Barta's rule for hard-core bosons on the complete graph of five sites

The bonds ⟨ij⟩ are 1–2, 1–3, 1–4, 1–5, 2–3, 2–4, 2–5, 3–4, 3–5, 4–5. N bosons, at most one to a site, have H = Σ [V nᵢnⱼ + t(bᵢ†bⱼ + bⱼ†bᵢ)]. Does Barta's rule, that E₀ ≥ min Hψ/ψ for positive ψ, apply to the lowest level E₀ of the sector named? Enclose that level.
  (a) N = 3; t = 1; V = 3; even under the site swap (1 2)(3 4) and even under the site swap (1 3)(2 4)
  (b) N = 3; t = 1; V = −2; even under the site swap (1 2)(3 4) and even under the site swap (1 3)(2 4)
  (c) N = 3; t = 3; V = 1; even under the site swap (1 2)(3 4) and even under the site swap (1 3)(2 4)
  (d) N = 3; t = 1; V = −1; even under the site swap (1 2)(3 4) and even under the site swap (1 3)(2 4)

(a) The amplitudes (with their weights) are ψ₁ on 11100 (4), ψ₂ on 11001 (2), ψ₃ on 10101 (2), ψ₄ on 10011 (2). The weight w counts the configurations that share an amplitude, up to a sign. H is symmetric for the squared norm Σ wψ², and ⟨H⟩ = Σ wψ(Hψ)/Σ wψ². Now
  (Hψ)₁ = 12ψ₁ + ψ₂ + ψ₃ + ψ₄
  (Hψ)₂ = 2ψ₁ + 9ψ₂ + 2ψ₃ + 2ψ₄
  (Hψ)₃ = 2ψ₁ + 2ψ₂ + 9ψ₃ + 2ψ₄
  (Hψ)₄ = 2ψ₁ + 2ψ₂ + 2ψ₃ + 9ψ₄
The rule needs every off-diagonal element of H to be negative or zero. Around ψ₂ → ψ₁ → ψ₃ → ψ₂ the elements are 2, 1, 2. An odd number are positive, and changing the signs of amplitudes keeps the elements' product. So they cannot all be made negative, and the rule does not apply.

For an upper bound, ψ = (0, 1, −1, 0) has Hψ = (0, 7, −7, 0) and ⟨H⟩ = (14 + 14)/(2 + 2) = 7. Yet (1, 1, 1, 1) goes to (15, 15, 15, 15), from which the rule would give the false E₀ ≥ 15.

Making every off-diagonal element negative can only lower E₀, as replacing ψ by |ψ| shows, and then the rule holds. That matrix maps (2, 5, 5, 5) to (9, 21, 21, 21), so E₀ ≥ 21/5 = 4.2. Completing squares keeps the signs:
  ⟨ψ|H − 7|ψ⟩ = 4(ψ₁ + ψ₂ + ψ₃ + ψ₄)² + 16ψ₁² ≥ 0,
so E₀ ≥ 7. The bounds meet, so E₀ = 7.

(b) Now
  (Hψ)₁ = −3ψ₁ + ψ₂ + ψ₃ + ψ₄
  (Hψ)₂ = 2ψ₁ − 6ψ₂ + 2ψ₃ + 2ψ₄
  (Hψ)₃ = 2ψ₁ + 2ψ₂ − 6ψ₃ + 2ψ₄
  (Hψ)₄ = 2ψ₁ + 2ψ₂ + 2ψ₃ − 6ψ₄
Around ψ₂ → ψ₁ → ψ₃ → ψ₂ the elements are 2, 1, 2, so again the rule does not apply.

For an upper bound, ψ = (0, 2, −1, −1) has Hψ = (0, −16, 8, 8) and ⟨H⟩ = (−64 − 16 − 16)/(8 + 2 + 2) = −8. Yet (1, 1, 1, 1) goes to (0, 0, 0, 0), from which the rule would give the false E₀ ≥ 0.

With its off-diagonal elements made negative, H maps (2, 5, 5, 5) to (−21, −54, −54, −54), so E₀ ≥ −54/5 = −10.8. Better,
  ⟨ψ|H + 8|ψ⟩ = 4(ψ₁ + ψ₂ + ψ₃ + ψ₄)² + 16ψ₁² ≥ 0,
so E₀ ≥ −8. The bounds meet, so E₀ = −8.

(c) Now
  (Hψ)₁ = 12ψ₁ + 3ψ₂ + 3ψ₃ + 3ψ₄
  (Hψ)₂ = 6ψ₁ + 3ψ₂ + 6ψ₃ + 6ψ₄
  (Hψ)₃ = 6ψ₁ + 6ψ₂ + 3ψ₃ + 6ψ₄
  (Hψ)₄ = 6ψ₁ + 6ψ₂ + 6ψ₃ + 3ψ₄
Around ψ₂ → ψ₁ → ψ₃ → ψ₂ the elements are 6, 3, 6, so again the rule does not apply.

For an upper bound, ψ = (0, 2, −1, −1) has Hψ = (0, −6, 3, 3) and ⟨H⟩ = (−24 − 6 − 6)/(8 + 2 + 2) = −3. Yet (1, 1, 1, 1) goes to (21, 21, 21, 21), from which the rule would give the false E₀ ≥ 21.

With its off-diagonal elements made negative, H maps (2, 5, 5, 5) to (−21, −57, −57, −57), so E₀ ≥ −57/5 = −11.4. Better,
  ⟨ψ|H + 3|ψ⟩ = 12(ψ₁ + ψ₂ + ψ₃ + ψ₄)² + 48ψ₁² ≥ 0,
so E₀ ≥ −3. The bounds meet, so E₀ = −3.

(d) Now
  (Hψ)₁ = ψ₂ + ψ₃ + ψ₄
  (Hψ)₂ = 2ψ₁ − 3ψ₂ + 2ψ₃ + 2ψ₄
  (Hψ)₃ = 2ψ₁ + 2ψ₂ − 3ψ₃ + 2ψ₄
  (Hψ)₄ = 2ψ₁ + 2ψ₂ + 2ψ₃ − 3ψ₄
Around ψ₂ → ψ₁ → ψ₃ → ψ₂ the elements are 2, 1, 2, so again the rule does not apply.

For an upper bound, ψ = (0, 0, −1, 1) has Hψ = (0, 0, 5, −5) and ⟨H⟩ = (−10 − 10)/(2 + 2) = −5. Yet (1, 1, 1, 1) goes to (3, 3, 3, 3), from which the rule would give the false E₀ ≥ 3.

With its off-diagonal elements made negative, H maps (2, 5, 5, 5) to (−15, −39, −39, −39), so E₀ ≥ −39/5 = −7.8. Better,
  ⟨ψ|H + 5|ψ⟩ = 4(ψ₁ + ψ₂ + ψ₃ + ψ₄)² + 16ψ₁² ≥ 0,
so E₀ ≥ −5. The bounds meet, so E₀ = −5.